Pairing of 6 active electrons in levels of a ring: quasi-spin bounds

The model keeps five levels (m=0, m=±1, m=±2, m=±3, m=±4) at ε = 0, 1, 4, 9, 16 (in model units), with room for Ω = 1, 2, 2, 2, 2 time-reversed pairs. All 6 electrons are paired (seniority 0). With p_j pairs in level j, and S₊ = Σ S_j₊ creating a pair in any state,
H = 2 p₂ + 8 p₃ + 18 p₄ + 32 p₅ − G S₊S₋, G = 5.
Bound the lowest energy E in this sector.

Bounds are rounded outwards (lower ones down, upper ones up), and the terms that go into them to the safe side. Gaps come from the printed numbers, unless stated otherwise.

The levels are quasi-spins 1/2, 1, 1, 1, 1, with S_j₊S_j₋ = p_j(Ω_j − p_j + 1). The Fermi sea p = (1, 2, 0, 0, 0) gives E ≤ 4 − 5·(1·1 + 2·1) = −11. The total quasi-spin is ≤ 9/2, so its Casimir gives S₊S₋ ≤ 3·7 = 21 and E ≥ 4 − 5·21 = −101. The state φ that attains 21 fills each level to 1/3, and has energy (1/3)·120 − 105 ≤ −65.0.

Cauchy–Schwarz. With weights w = 0.15, 0.27, 0.24, 0.19, 0.15 of sum 1, S₊S₋ ≤ Σ S_j₊S_j₋/w_j, so H ≥ Σ f_j(p_j) with convex f_j:
f₁ = −(5/0.15) p(2 − p), increments −33.3
f₂ = 2 p − (5/0.27) p(3 − p), increments −35.0, 2.0
f₃ = 8 p − (5/0.24) p(3 − p), increments −33.7, 8.0
f₄ = 18 p − (5/0.19) p(3 − p), increments −34.6, 18.0
f₅ = 32 p − (5/0.15) p(3 − p), increments −34.7, 32.0
The 3 smallest increments end at −34.6 (next: −33.7) and give p = (0, 1, 0, 1, 1), so E ≥ 0 − 35.04 + 0 − 34.64 − 34.67 ≥ −104.4.

Pair vibrations (RPA). Close the lowest two levels, with three pairs and energy 4. Let b = S_j₋/√Ω_j above and S_j₊/√Ω_j below. Then b†b is at most the number of excitations and [b, b†] ≤ 1, so Bogoliubov's sum of squares for true bosons, if stable, still bounds H from below. Give the bosons the coupling 0.56, and bound the other 4.44 of G by the Casimir. The modes solve
1/z + 2/(z − 2) + 2/(8 − z) + 2/(18 − z) + 2/(32 − z) = 1/0.56.
At z = 4.68 the left side is at most 0.213676 + 0.746269 + 0.602410 + 0.150151 + 0.073207 < 1/0.56, so this chemical potential is stable, and the roots below that are ≤ 0.39 and 4.68. Their shifts from the closed levels give the zero-point energy, so E ≥ 4 − (0.39 − 0) − (4.68 − 2) − 4.44·21 ≥ −92.4.

Two-level pieces. Write H as a sum of four pieces, each with one step of the spectrum and a share of G, so that E is at least the sum of their minima. With q pairs above level k, a piece is tridiagonal in q, for two quasi-spins that Perron–Frobenius makes maximal.
k | piece | quasi-spins | q | lowest ≥
1 | 2 q − 0.25 S₊S₋ | 1/2, 4 | 2 to 3 | −0.36
2 | 6 q − 1.2 S₊S₋ | 3/2, 3 | 0 to 3 | −14.99
3 | 10 q − 1.9 S₊S₋ | 5/2, 2 | 0 to 3 | −29.68
4 | 14 q − 1.65 S₊S₋ | 7/2, 1 | 0 to 2 | −29.17
Piece 1 has diagonal (0.25, 1.5) and off-diagonal −0.25·(√18). Shifted by 0.36, its pivots are 0.610, 0.016 > 0.
Piece 2 has diagonal (−3.6, −6, −3.6, 3.6) and off-diagonal −1.2·(√18, √40, 6). Shifted by 14.99, its pivots are 11.4, 6.71, 2.81, 0.15 > 0.
Piece 4 has diagonal (−24.75, −9.1, 13.15) and off-diagonal −1.65·(√30, √24). Shifted by 29.17, its pivots are 4.42, 1.59, 1.3 > 0.
Summing all four, E ≥ −74.20.

Barta. No off-diagonal element of H is positive, so E is at least the least local energy Hψ/ψ of any ψ > 0. With the amplitude Π x_j^p_j on each placement of the 3 pairs, Hψ/ψ = Σ 2ε_j p_j − G[3 + (Σ p_j/x_j)(Σ (Ω_j − p_j) x_j)]. For x = 1, 0.95, 0.811, 0.656, 0.517, the five lowest of the 26 fillings p and the highest are
(0, 0, 0, 1, 2): 82 − 5·(3 + 5.3929·5.178) ≥ −72.63
(1, 2, 0, 0, 0): 4 − 5·(3 + 3.1053·3.968) ≥ −72.61
(0, 0, 1, 2, 0): 44 − 5·(3 + 4.2819·4.745) ≥ −72.59
(1, 0, 2, 0, 0): 16 − 5·(3 + 3.4661·4.246) ≥ −72.59
(0, 1, 2, 0, 0): 18 − 5·(3 + 3.5188·4.296) ≥ −72.59
(1, 0, 0, 0, 2): 64 − 5·(3 + 4.8685·4.834) ≥ −68.68
So E ≥ −72.63.

The projected BCS state (S₁₊ + 0.95 S₂₊ + 0.82 S₃₊ + 0.66 S₄₊ + 0.5 S₅₊)³|0⟩/3! has a squared norm of about 18.0, the t³ coefficient of (1 + t) (1 + 0.9025 t)² (1 + 0.6724 t)² (1 + 0.4356 t)² (1 + 0.25 t)². It has ⟨p⟩ ≈ 0.484, 0.908, 0.745, 0.533, 0.331 and, from unrounded values, Σ 2ε_j⟨p_j⟩ ≤ 27.9505 and ⟨S₊S₋⟩ ≥ 19.85568, so E ≤ 27.9505 − 5·19.85568 ≤ −71.327. Barta's least and greatest local energies Hψ/ψ for a converged ψ > 0 (26 components, 20 ms) give −71.335 ≤ E ≤ −71.334, with ⟨p⟩ ≈ 0.483, 0.910, 0.748, 0.528, 0.332. That upper bound is a gain of 60.334 on the sea, of which this projected state misses 0.012%.

The column G = 5 gives the gap from each lower bound above to −71.334, as a share of that gain. The other two use their own gains, and retuned, unrounded bounds.
method | G = 1.25 | G = 5 | G = 20 | time
Casimir | 353% | 49% | 11% | <1 ms
Cauchy–Schwarz | 170% | 55% | 37% | 30 ms
bosons | 178% | 35% | 7.9% | 0.1 s
two-level pieces | 65% | 4.8% | 0.25% | 60 ms
Barta | 33% | 2.1% | 0.13% | 20 ms